Replacing the long-range repulsion in a 12-dot piece of the triangular lattice by a short-range lower bound

The dots, with one orbital each, lie on a triangular grid:

           1
     2   3
   4   5   6   7   8
 9  10          11  12

The 18 nearest-neighbour bonds are 2–3, 4–5–6–7–8, 9–10, 11–12, 1–3, 2–4, 2–5, 3–5, 3–6, 4–9, 4–10, 5–10, 7–11, 8–11 and 8–12. The Hamiltonian is H = −t Σ hᵢⱼ + U Σ nᵢ↑nᵢ↓ + Σ Vᵢⱼnᵢnⱼ, where hᵢⱼ = Σσ (c†ᵢσ cⱼσ + h.c.) hops along a bond. Here t = 1 and U = 4, so energies are in units of t. The last sum has each pair of dots once. At r spacings apart, Vᵢⱼ is 1/r rounded to 0.01.

E₀ is the lowest energy of this finite extended Hubbard model with three electrons. How much of the repulsion can a short-range model keep, while staying below it as an operator?

Bounds are rounded outwards (lower ones down, upper ones up), and the uniform repulsion W is rounded down. Errors come from the printed numbers.

Up to one-body terms the repulsion is ½Σᵢⱼ Vᵢⱼnᵢnⱼ, with Vᵢᵢ = U. Some of its rows are:
dot 1: 4.00, 0.58, 1.00, 0.38, 0.50, 0.58, 0.50, 0.38, 0.28, 0.33, 0.33, 0.28
dot 2: 0.58, 4.00, 1.00, 1.00, 1.00, 0.58, 0.38, 0.28, 0.50, 0.58, 0.29, 0.23
dot 3: 1.00, 1.00, 4.00, 0.58, 1.00, 1.00, 0.58, 0.38, 0.38, 0.50, 0.38, 0.29
dot 4: 0.38, 1.00, 0.58, 4.00, 1.00, 0.50, 0.33, 0.25, 1.00, 1.00, 0.28, 0.22
dot 5: 0.50, 1.00, 1.00, 1.00, 4.00, 1.00, 0.50, 0.33, 0.58, 1.00, 0.38, 0.28
dot 6: 0.58, 0.58, 1.00, 0.50, 1.00, 4.00, 1.00, 0.50, 0.38, 0.58, 0.58, 0.38

Put xᵢ = nᵢ − ρᵢ, with ρ = (0.03, 0.28, 0.28, 0.37, 0.45, 0.17, 0.19, 0.31, 0.15, 0.26, 0.3, 0.21) rounded from the density of H's numerical ground state, so that Σxᵢ = 0; all eigenvalues below are on such neutral vectors. If V − W is positive semidefinite on them, dropping ½x·(V − W)x can only lower the energy. This is Onsager's argument, and it leaves the repulsion W and a one-body potential. The simpler model's ground state, tried in the full H, also gives an upper bound. A uniform on-site W can be as large as V's least eigenvalue, 2.631, whose charge pattern is (0.04, 0.21, −0.18, 0.05, −0.45, 0.53, −0.50, 0.25, −0.13, 0.19, 0.18, −0.20). With W = 2.63, the dropped term's mean in H's numerical ground state is spread over V's eigenvectors as follows.

eigenvalue v | ⟨x²⟩ along it | ½(v − 2.63)⟨x²⟩
2.631 | 0.2453 | 0.0001
2.664 | 0.2898 | 0.005
2.764 | 0.2748 | 0.018
2.860 | 0.2513 | 0.029
2.986 | 0.2741 | 0.049
3.026 | 0.2195 | 0.043
3.237 | 0.2389 | 0.073
3.543 | 0.1603 | 0.073
3.729 | 0.1561 | 0.086
4.553 | 0.1477 | 0.142
5.857 | 0.0263 | 0.042

A small semidefinite program then chooses, for each of three ranges, a W that is positive semidefinite on neutral vectors and makes that mean nearly least, and V − W ⪰ 0 is checked exactly after rounding. The longest-ranged W is not shown. The table has each entry where some W isn't 0.

dot or pair | V | W on-site | W up to one bond
1 | 4.00 | 2.84 | 3.16
2 | 4.00 | 2.73 | 3.27
3 | 4.00 | 2.57 | 3.31
4 | 4.00 | 2.71 | 3.27
5 | 4.00 | 2.56 | 3.11
6 | 4.00 | 2.63 | 3.09
7 | 4.00 | 2.30 | 3.02
8 | 4.00 | 2.94 | 3.39
9 | 4.00 | 2.69 | 3.56
10 | 4.00 | 2.82 | 3.38
11 | 4.00 | 3.00 | 3.36
12 | 4.00 | 2.68 | 3.56
1–3 | 1.00 | 0 | 0.47
2–3 | 1.00 | 0 | 0.38
2–4 | 1.00 | 0 | 0.32
2–5 | 1.00 | 0 | 0.24
3–5 | 1.00 | 0 | 0.30
3–6 | 1.00 | 0 | 0.37
4–5 | 1.00 | 0 | 0.23
4–9 | 1.00 | 0 | 0.47
4–10 | 1.00 | 0 | 0.39
5–6 | 1.00 | 0 | 0.30
5–10 | 1.00 | 0 | 0.30
6–7 | 1.00 | 0 | 0.27
7–8 | 1.00 | 0 | 0.29
7–11 | 1.00 | 0 | 0.27
8–11 | 1.00 | 0 | 0.41
8–12 | 1.00 | 0 | 0.50
9–10 | 1.00 | 0 | 0.53
11–12 | 1.00 | 0 | 0.52

Each interacting model's energy is certified by Cholesky factorization in every spin sector, in about 0.05 s. The best determinant found gives −7.477, which is 0.154 above the last row's upper bound. Errors are measured from that bound, as shares of this correlation energy.

W | largest eigenvalue of V − W | dropped term's mean in H's state | Σ⟨nᵢ↑nᵢ↓⟩ in the simpler model | E₀ ≥ | E₀ ≤ | lower bound's error
none (Hartree) | 5.86 | 3.564 | 0.16 | −11.383 | −7.332 | 2436%
uniform on-site | 3.23 | 0.560 | 0.09 | −8.214 | −7.605 | 379%
on-site | 3.12 | 0.478 | 0.09 | −8.135 | −7.602 | 327%
up to one bond | 1.50 | 0.115 | 0.08 | −7.750 | −7.628 | 77%
up to two bonds | 0.43 | 0.054 | 0.08 | −7.687 | −7.631 | 36%
all of V | 0.00 | 0.000 | 0.08 | −7.632 | −7.631 | –

Cutting V off in the fluctuations x, while keeping the one-body potential, isn't safe. Taking U alone or U and the bonds' Vᵢⱼ as W leaves least eigenvalues of −1.37 and −1.41 in V − W, and gives energies of about −6.640 and −7.493, both above E₀.